27 free fermions in a floor plan of twelve rectangles

· A · · ·
· B · C D
E F G H I
J K · · ·
L · · · ·

The lettered columns are 1, 3, 3, 2 and 2 wide, and the rows, from the top, 2, 2, 1, 3 and 2 high. Spinless fermions fill the lowest 27 levels λₙ of the continuum −∇² in their union, which has hard walls. Bound each level and the total energy. Which particle numbers close a shell?

Bounds, including those on the gaps between levels, are rounded outwards (lower ones down, upper ones up). Gaps and percentages come from the printed bounds.

With area 45, the Li–Yau bound on the sum is 2π×27²/45 ≥ 101.7. Cutting the region into rectangles, and freeing each side that isn't entirely wall, lowers every level. A rectangle's levels are π² times the sum of (half-waves/length)² along x and y:

piece | size | hard on | levels/π²
AB | 3×4 | left, right, top | (1/3)² + (1/8)² = 73/576; (1/3)² + (3/8)² = 145/576; (2/3)² + (1/8)² = 265/576; (1/3)² + (5/8)² = 289/576; (2/3)² + (3/8)² = 337/576; (2/3)² + (5/8)² = 481/576; (1/3)² + (7/8)² = 505/576; too high: 1 + (1/8)² = 65/64
CDHI | 4×3 | right, bottom, top | (1/8)² + (1/3)² = 73/576; (3/8)² + (1/3)² = 145/576; (1/8)² + (2/3)² = 265/576; (5/8)² + (1/3)² = 289/576; (3/8)² + (2/3)² = 337/576; (5/8)² + (2/3)² = 481/576; (7/8)² + (1/3)² = 505/576; too high: (1/8)² + 1 = 65/64
EF | 4×1 | left | (1/8)² + 0 = 1/64; (3/8)² + 0 = 9/64; (5/8)² + 0 = 25/64; (7/8)² + 0 = 49/64; too high: (1/8)² + 1 = 65/64
G | 3×1 | bottom, top | 0 + 1 = 1; too high: (1/3)² + 1 = 10/9
JK | 4×3 | left, right | (1/4)² + 0 = 1/16; (1/4)² + (1/3)² = 25/144; (1/2)² + 0 = 1/4; (1/2)² + (1/3)² = 13/36; (1/4)² + (2/3)² = 73/144; (3/4)² + 0 = 9/16; (3/4)² + (1/3)² = 97/144; (1/2)² + (2/3)² = 25/36; 1 + 0 = 1; too high: (3/4)² + (2/3)² = 145/144
L | 1×2 | left, right, bottom | too high: 1 + (1/4)² = 17/16

Hard partitions raise every level:

piece | size | levels/π²
AB | 3×4 | (1/3)² + (1/4)² = 25/144; (1/3)² + (1/2)² = 13/36; (2/3)² + (1/4)² = 73/144; (1/3)² + (3/4)² = 97/144; (2/3)² + (1/2)² = 25/36; (2/3)² + (3/4)² = 145/144; 1 + (1/4)² = 17/16; (1/3)² + 1 = 10/9; too high: 1 + (1/2)² = 5/4
CDHI | 4×3 | (1/4)² + (1/3)² = 25/144; (1/2)² + (1/3)² = 13/36; (1/4)² + (2/3)² = 73/144; (3/4)² + (1/3)² = 97/144; (1/2)² + (2/3)² = 25/36; (3/4)² + (2/3)² = 145/144; (1/4)² + 1 = 17/16; 1 + (1/3)² = 10/9; too high: (1/2)² + 1 = 5/4
EFJK | 4×4 | (1/4)² + (1/4)² = 1/8; (1/4)² + (1/2)² = 5/16; (1/2)² + (1/4)² = 5/16; (1/2)² + (1/2)² = 1/2; (1/4)² + (3/4)² = 5/8; (3/4)² + (1/4)² = 5/8; (1/2)² + (3/4)² = 13/16; (3/4)² + (1/2)² = 13/16; (1/4)² + 1 = 17/16; 1 + (1/4)² = 17/16; too high: (3/4)² + (3/4)² = 9/8
G | 3×1 | (1/3)² + 1 = 10/9; too high: (2/3)² + 1 = 13/9
L | 1×2 | too high: 1 + (1/2)² = 5/4

Crouzeix–Raviart levels μₙ on triangles of diameter at most h give 1/λₙ ≤ 1/μₙ + (0.1893h)² (Liu). This proves λ₃₄ ≥ 12.3, which lets the Lehmann–Goerisch method turn 33 piecewise polynomial Ritz functions into lower bounds. Level by level, there are four lower bounds and two upper ones:

n | ≥ cut | ≥ enclosing 11×10 box | ≥ Liu | ≥ Lehmann | ≤ Ritz | ≤ partitioned
1 | 0.15 | 0.18 | 0.96 | 0.9719 | 0.9720 | 1.24
2 | 0.61 | 0.42 | 1.51 | 1.5225 | 1.5226 | 1.72
3 | 1.25 | 0.47 | 1.69 | 1.7044 | 1.7045 | 1.72
4 | 1.25 | 0.72 | 2.23 | 2.2507 | 2.2508 | 3.09
5 | 1.38 | 0.83 | 2.94 | 2.9645 | 2.9646 | 3.09
6 | 1.71 | 0.96 | 3.26 | 3.2949 | 3.2950 | 3.57
7 | 2.46 | 1.12 | 3.49 | 3.5223 | 3.5225 | 3.57
8 | 2.48 | 1.21 | 4.14 | 4.1996 | 4.1997 | 4.94
9 | 2.48 | 1.40 | 4.66 | 4.7111 | 4.7112 | 5.01
10 | 3.56 | 1.62 | 4.92 | 4.9745 | 4.9747 | 5.01
11 | 3.85 | 1.66 | 4.97 | 5.0231 | 5.0232 | 6.17
12 | 4.54 | 1.69 | 5.65 | 5.7384 | 5.7385 | 6.17
13 | 4.54 | 1.90 | 6.04 | 6.1350 | 6.1352 | 6.65
14 | 4.95 | 2.13 | 6.33 | 6.4161 | 6.4162 | 6.65
15 | 4.95 | 2.19 | 6.37 | 6.4714 | 6.4715 | 6.86
16 | 5.00 | 2.31 | 6.70 | 6.7837 | 6.7839 | 6.86
17 | 5.55 | 2.43 | 6.96 | 7.0862 | 7.0864 | 8.02
18 | 5.77 | 2.54 | 7.57 | 7.7162 | 7.7164 | 8.02
19 | 5.77 | 2.79 | 8.24 | 8.3969 | 8.3972 | 9.94
20 | 6.64 | 2.88 | 8.62 | 8.7956 | 8.7959 | 9.94
21 | 6.85 | 2.92 | 9.06 | 9.2934 | 9.2942 | 10.49
22 | 7.55 | 3.03 | 9.17 | 9.3805 | 9.3812 | 10.49
23 | 8.24 | 3.20 | 9.81 | 10.0335 | 10.0349 | 10.49
24 | 8.24 | 3.33 | 10.17 | 10.3793 | 10.3814 | 10.49
25 | 8.65 | 3.61 | 10.22 | 10.4238 | 10.4266 | 10.97
26 | 8.65 | 3.63 | 10.34 | 10.5687 | 10.5701 | 10.97
27 | 9.86 | 3.77 | 10.41 | 10.6340 | 10.6363 | 10.97

Below, bracketing sums the cut and partitioned columns, and the finer Liu row and the last row sum theirs. The other rows are separate runs. Rows with a polynomial degree use Lehmann–Goerisch and Ritz, on meshes that are plain or graded towards the re-entrant corners. Liu's totals are compared with the last upper bound.

method | size | total ≥ | total ≤ | gap/upper | time
bracketing | 6 and 5 pieces | 126 | 184 | 32% | –
Liu, h = 0.79 | 584 edges | 134.7 | – | 20% | 70 ms
Liu, h = 0.20 | 9824 edges | 166.4 | – | 1.8% | 1.6 s
degree 2 | 169 functions | no bound, as Ritz value 33 is 14.36 | 181.6 | – | 10 ms
degree 3 | 409 functions | no bound, as Ritz value 33 is 12.39 | 170.8 | – | 20 ms
degree 3, graded | 955 functions | no bound, as Ritz value 33 is 12.35 | 170.3 | – | 50 ms
degree 5, graded | 4301 functions | 169.392 | 169.407 | 0.0089% | 0.6 s

With λ₂₈ ≥ 10.8787, the lower bounds' mean spacing is 0.367. The widest proved gaps follow eleven particles (at least 0.715, or 1.9 spacings), four particles (at least 0.713, or 1.9 spacings) and 18 particles (at least 0.680, or 1.9 spacings). Even the narrowest, after 24 particles, is at least 0.042, so all 27 levels are simple.